Weighted clusters for the transverse-field Ising antiferromagnet on the J₁–J₂ body-centred cubic lattice, J = (1, 1), h = 2.5

Spins 1/2 with Pauli matrices X, Y, Z sit on the infinite J₁–J₂ body-centred cubic lattice. Its 3D cell has one site (A), and A(1,0,0) is A shifted by (1,0,0) cells. Each cell's seven bonds form two symmetry classes:
class 1, J₁ = 1: A–A(1,0,0), A–A(0,1,0), A–A(0,0,1), A–A(1,1,1) (first neighbours, making a connected net)
class 2, J₂ = 1: A–A(1,1,0), A–A(1,0,1), A–A(0,1,1) (second neighbours, making separate nets)
H = Σ J ZᵢZⱼ − h Σ Xᵢ counts each bond once, with h = 2.5. Bound the ground-state energy per site, e.

Bounds are rounded outwards (lower ones down, upper ones up). Unless stated otherwise, gaps and percentages come from the printed numbers.

Let z₁, z₂ be the means of ⟨ZZ⟩ over each class and x that of ⟨X⟩ over the sites. Then e = 4z₁ + 3z₂ − 2.5 x. A site's X term anticommutes with its half of its bonds, of norm 7. Their squares add, so e ≥ −√(2.5² + 7²) ≥ −7.4331.

Any state bounds e from above. These repeat a unit along the given cell vectors, perhaps with commuting or disjoint gates on top, so that interval arithmetic can evaluate them on the infinite lattice.
optimized unit | repeated by | e ≤
four unentangled spins | (1,1,2) (1,−1,0) (0,1,−1) | −3.5208
four spins with 28 commuting gates exp(−iθSᶻSᶻ), one a bond, in local axes | (1,1,2) (1,−1,0) (0,1,−1) | −3.5303
one 16-site cluster | (2,2,0) (2,0,2) (0,2,2) | −3.5252
one 16-site cluster joined by four 4-site gates | (2,2,0) (2,0,2) (0,2,2) | −3.5276

For Anderson's cluster bound, spread one cell's total couplings, 4 for z₁, 3 for z₂ and −2.5 for x, over the matching terms in a cluster, to make an operator W. Averaged over its symmetry copies, ⟨W⟩ = e in the ground state, so e ≥ λ for its lowest eigenvalue λ. The weights can be tuned, and other terms added with weights that cancel over equivalent places, since neither changes that average. These are six of 50 clusters tried with tuned weights, each the best trade-off of bound and simplicity in its size range, except IV, picked as a weaker contrast:
I, a triangle with two of its 25 neighbours: A, A(1,0,0), A(0,0,−1), A(1,1,0), A(0,−1,−1)
II, a triangle with four of its 25 neighbours: A, A(1,0,0), A(0,0,−1), A(1,1,0), A(0,−1,−1), A(1,0,1), A(−1,0,−1)
III, a triangle with six of its 25 neighbours: A, A(1,0,0), A(0,0,−1), A(1,1,0), A(0,−1,−1), A(0,1,0), A(0,−1,0), A(1,1,1), A(−1,−1,−1)
IV, A with eight of its 14 neighbours: A, A(1,0,0), A(−1,0,0), A(0,1,0), A(0,−1,0), A(0,0,1), A(0,0,−1), A(1,1,1), A(−1,−1,−1)
V, A with ten of its 14 neighbours: A, A(−1,0,0), A(0,1,0), A(0,0,1), A(−1,−1,−1), A(−1,−1,0), A(−1,0,−1), A(0,1,1), A(0,−1,0), A(0,0,−1), A(1,1,1)
VI, a class-2 square with ten of its 34 neighbours: A, A(1,1,0), A(1,0,−1), A(0,−1,−1), A(1,0,0), A(0,0,−1), A(0,1,0), A(0,−1,0), A(2,1,0), A(1,1,1), A(1,1,−1), A(1,−1,−1), A(−1,−1,−1), A(0,−1,−2)

The table has certified lower bounds on e, with the number of free weights in brackets. The gap is from a row's best bound to the best trial state's energy, relative to that energy's magnitude, 3.5303.
cluster | sites | bonds by class | equal weights | tuned weights | added pair terms | added three-site terms | gap | seconds
I | 5 | 6+3 | −3.9381 | −3.7487 (4) | −3.7091 (8) | −3.6919 (20) | 4.6% | 0.2
II | 7 | 8+5 | −4.3578 | −3.6508 (7) | −3.5929 (18) | −3.5844 (60) | 1.5% | 1
III | 9 | 14+9 | −3.7289 | −3.5986 (9) | −3.5743 (27) | −3.5687 (138) | 1.1% | 12
IV | 9 | 8+12 | −3.8884 | −3.8716 (1) | none free | none free | 9.7% | 0.3
V | 11 | 19+12 | −3.8242 | −3.5782 (11) | −3.5577 (37) | −3.5518 (222)* | 0.61% | 45
VI | 14 | 24+17 | −3.6607 | −3.5545 (6) | −3.5413 (20) | not run | 0.31% | 25
A * marks a search that stopped early. On VI, tuned weights close 81% of the gap from −3.6607 and added pair terms 10%. The 7 sites of II beat the 9 of IV by 0.2872.

Number the sites of V from 1 to 11. Each row's terms share its weight evenly.
for | terms | equal weight | mean in a ground state of that W | tuned weight
z₁ | 1–2 | 4/19 | −0.741 | 0.62
z₁ | 1–3, 1–4, 1–5 | 12/19 | 0.817 | 0.98
z₁ | 1–9, 1–10, 1–11 | 12/19 | −0.790 | 0.36
z₁ | 2–6, 2–7, 2–8 | 12/19 | 0.545 | 0.67
z₁ | 3–7, 3–8, 4–6, 4–8, 5–6, 5–7 | 24/19 | −0.645 | 1.02
z₁ | 6–9, 7–10, 8–11 | 12/19 | 0.587 | 0.35
z₂ | 1–6, 1–7, 1–8 | 0.75 | −0.660 | 0.39
z₂ | 2–3, 2–4, 2–5 | 0.75 | −0.810 | 1.62
z₂ | 3–10, 3–11, 4–9, 4–11, 5–9, 5–10 | 1.5 | −0.850 | 0.99
x | 1 | −5/22 | 0.408 | −0.11
x | 2 | −5/22 | 0.502 | −0.74
x | 3, 4, 5 | −15/22 | 0.325 | −1.15
x | 6, 7, 8 | −15/22 | 0.709 | −0.11
x | 9, 10, 11 | −15/22 | 0.435 | −0.39
Equal weights let z₁ be −0.790 on 1–9 but 0.817 on the equivalent 1–3. Tuning gives these two terms the weights 0.12 and 0.33, and both means become −0.022 in a mixture of the tuned W's lowest states. With these rounded weights, interval Cholesky factorization proves W ≥ −3.5783, so e ≥ −3.5783. The table's −3.5782 comes from a separate certificate, with the weights tuned to seven decimals.

That optimum still tells apart operators that the lattice makes equivalent. Added terms equalize the sets (a), (b) and (c) in turn, each the best of up to four tried, using ten of the 26 further free weights.
set | added terms | mean just before its turn | weight
(a) | Y₁Y₂ | 0.117 | 0.14
(a) | Y₁Y₃, Y₁Y₄, Y₁Y₅ | 0.099 | 0.06
(a) | Y₁Y₁₁, Y₁Y₉, Y₁Y₁₀ | 0.065 | −0.11
(a) | Y₂Y₈, Y₂Y₆, Y₂Y₇ | 0.039 | −0.09
(a) | Y₃Y₈, Y₄Y₈, Y₅Y₆, Y₅Y₇, Y₄Y₆, Y₃Y₇ | 0.053 | 0.03
(a) | Y₆Y₉, Y₇Y₁₀, Y₈Y₁₁ | 0.089 | −0.03
(b) | Z₂Z₉, Z₂Z₁₀, Z₂Z₁₁ | 0.733 | −0.47
(b) | Z₃Z₄, Z₃Z₅, Z₄Z₅ | 0.739 | 0.03
(b) | Z₆Z₇, Z₆Z₈, Z₇Z₈ | 0.764 | 0.29
(b) | Z₉Z₁₀, Z₉Z₁₁, Z₁₀Z₁₁ | 0.751 | 0.15
(c) | Y₁Y₈, Y₁Y₆, Y₁Y₇ | 0.125 | 0.1
(c) | Y₂Y₃, Y₂Y₄, Y₂Y₅ | 0.088 | 0.04
(c) | Y₃Y₁₁, Y₄Y₁₁, Y₅Y₉, Y₅Y₁₀, Y₄Y₉, Y₃Y₁₀ | 0.070 | −0.14
The 14 earlier weights are now 1.03, 1.01, −0.02, 1.01, 0.99, −0.02, 1.04, 1.98, −0.02, −0.46, −1.09, −0.8, −0.14, −0.01. With this rounding, W ≥ −3.5615, so e ≥ −3.5615, a gain of 0.0168. With unrounded weights, the three steps bring 59%, 26% and 15% of the gain. The table's −3.5577 comes from a separate certificate, with all 37 free weights tuned to seven decimals.

The best lower bound is the table's entry for VI with added pair terms, whose certificate isn't printed. So −3.5413 ≤ e ≤ −3.5303, which is 0.0095 to 0.0205 below the unentangled state's −3.5208.
uncertified mean | optimum of cluster VI | best trial state | difference × coefficient in e
z₁ | −0.0073 | −0.0026 | 0.0188
z₂ | −0.7920 | −0.8135 | −0.0645
x | 0.4545 | 0.4317 | 0.0570
The last column adds up to 0.0113, which differs from cluster VI's gap of 0.0110 as its optimum's means are only approximate.

Retuning cluster V, without added terms, at other values of h gives these bounds, beside its uncertified means:
h | e ≥ | z₁ | z₂ | x
1 | −3.0844 | −0.001 | −0.97 | 0.17
1.5 | −3.1932 | −0.003 | −0.93 | 0.27
2 | −3.3537 | −0.01 | −0.85 | 0.38
3 | −3.8769 | −0.04 | −0.57 | 0.67
3.5 | −4.2397 | −0.06 | −0.44 | 0.77
4.5 | −5.0719 | −0.06 | −0.30 | 0.87
Used as a trial state at another h, the original ground state has energy e + (−x)(h − 2.5), which can't be below that row's bound. Since e ≤ −3.5303, h = 3 gives x ≤ (−3.8769 + 3.5303)/(−0.5) ≤ 0.694 and h = 2 gives x ≥ (−3.3537 + 3.5303)/0.5 ≥ 0.353.